Zero-range trimers of two neutrons in a spin singlet and a ⁶⁰Ca core

Two neutrons in a spin singlet and a ⁶⁰Ca core are at rest in the continuum, with orbital angular momentum L = 0. Units are MeV and fm, with ħ²/2m = 20.74 and 0.35. The n–⁶⁰Ca and n–n pairs have zero-range s-wave forces, which act only while the third particle's wave number q is below Λ = 0.8. The scattering length is a₁ = −3, −10, −50, ∞, 50, 15 or 6 for the first, with a₂ = −18.7. Enclose the trimers' energies E = −B.

Bounds and ranges are rounded outwards (lower ends down, upper ends up), with λ and each entry of Schur's maximum rounded up. Percentage excesses come from the printed bounds.

Counting levels. Below the dimer threshold, the number of levels under −B equals the number of eigenvalues above 1 of the Skorniakov–Ter-Martirosian kernel K(q, q′) on 0 < q < Λ (Birman–Schwinger). With k = ħ²/2m, a pair ij and its spectator l have kinetic energy κp² + νq², where κ = kᵢ + kⱼ and ν = kₗ + kᵢkⱼ/κ, and d(q) is the pair's inverse scattering amplitude. Passing a particle k from a pair κ to a pair κ′ contributes w/(π sin φ) times the Legendre function Q₀(z) = artanh(1/z), where sin φ = k/√(κκ′) and w counts the exchanges:
n–⁶⁰Ca has κ = 21.09 and ν ≈ 21.08, so d₁(q) = √(0.9997q² + 0.04742B) − 1/a₁;
n–n has κ = 41.48 and ν = 10.72, so d₂(q) = √(0.2584q² + 0.02411B) − 1/a₂;
w = 1 and sin φ ≈ 0.01660 give K₁₁ ≈ 19.18 Q₀[(21.09q² + 21.09q′² + B)/(0.7qq′)]/√(d₁(q) d₁(q′));
w = √2 and sin φ ≈ 0.7012 give K₁₂ ≈ 0.6420 Q₀[(41.48q² + 21.09q′² + B)/(41.48qq′)]/√(d₁(q) d₂(q′)).
K is symmetric, and its other blocks vanish. These decimals are rounded, and everything is calculated from the unrounded κ, ν and sin φ.

Scale invariance. At B = 1/a = 0 and without the cut-off, each block multiplies q^(is − 1/2) by 2w sinh(φs)/[s sin 2φ cosh(πs/2)], with q measured in units of √κ. At s = 0 these form the matrix [1.0002, 2.1983; 2.1983, 0], whose top eigenvalue is at most λ = 2.755. It falls to 1 at s₀ ∈ [1.13171, 1.13172], so when every a is infinite there is an Efimov tower, with energy ratios tending to exp(2π/s₀) ≈ 257.7. Since Q₀ is positive and falls as B grows, Schur's test rules out levels below −B if d(q) ≥ λq√(ν/κ) for all q < Λ. Take a₁ = −50. The worst q is Λ, so B ≤ max of κ(λΛ√(ν/κ) + 1/a)² − νΛ², that is of 87.1 and 40.4.

Sharper tests. A trace of K² or K⁴ below 1 also excludes levels. For two-sided bounds, K is interpolated at n Gauss points on each of about 6 panels (more at shallower depths). Analyticity bounds the error in the Hilbert–Schmidt norm by a δ ∝ 3⁻ⁿ, and no eigenvalue moves by more. For the lowest level:
test | B ≥ | B ≤ | its excess over the best lower bound | time
Schur's test | – | 87.1 | 17606% | <0.01 s
tr K² < 1 | – | 0.997 | 103% | 0.07 s
tr K⁴ < 1 | – | 0.575 | 17% | 0.08 s
n = 7, δ ≈ 0.088 | 0.27 | 0.83 | 69% | 0.1 s
n = 10, δ ≈ 0.0033 | 0.481 | 0.503 | 2.3% | 0.1 s
n = 14, δ ≈ 4.0×10⁻⁵ | 0.49179 | 0.49205 | 0.027% | 0.1 s
n = 19, δ ≈ 1.7×10⁻⁷ | 0.4919173 | 0.4919197 | 0.00049% | 0.2 s
At that level K's largest eigenvalues in size are about 1.000, −0.612, 0.204, −0.133 and 0.045; all but the 1 are slack in the traces. The leading eigenvector is 62% n–⁶⁰Ca and 38% n–n. As the depth below threshold shrinks, the three highest eigenvalues rise (uncertified; the trace runs over all, unrounded):
depth | first | second | third | tr K²
50 | 0.0565 | 0.00037 | 3.8×10⁻⁶ | 0.004464
5 | 0.4267 | 0.0298 | 0.00269 | 0.2522
0.5 | 0.9966 | 0.2020 | 0.0442 | 1.427
0.05 | 1.336 | 0.4384 | 0.1447 | 2.732
0.005 | 1.454 | 0.5899 | 0.2440 | 3.429
5×10⁻⁵ | 1.482 | 0.6507 | 0.3099 | 3.696
5×10⁻⁷ | 1.482 | 0.6520 | 0.3123 | 3.705

The spectrum, with n = 19 (14 for the last column) and up to five levels. Depths are measured from the threshold.
a₁ | threshold B | depths of the levels | any other is shallower than
−3 | 0 | none found | 1×10⁻⁸
−10 | 0 | [0.2139, 0.2140] | 1×10⁻⁸
−50 | 0 | [0.4919, 0.4920] | 1×10⁻⁸
∞ | 0 | [0.5778, 0.5779]; [6.678×10⁻⁷, 6.681×10⁻⁷] | 1×10⁻⁸
50 | 0.008436 | [0.6622, 0.6623]; [0.0004973, 0.0004974] | 8×10⁻⁷
15 | 0.09373 | [0.8226, 0.8227] | 9×10⁻⁶
6 | 0.5858 | [1.009, 1.010] | 6×10⁻⁵
At a₁ = −10 and −50 the trimer is Borromean, as no pair binds.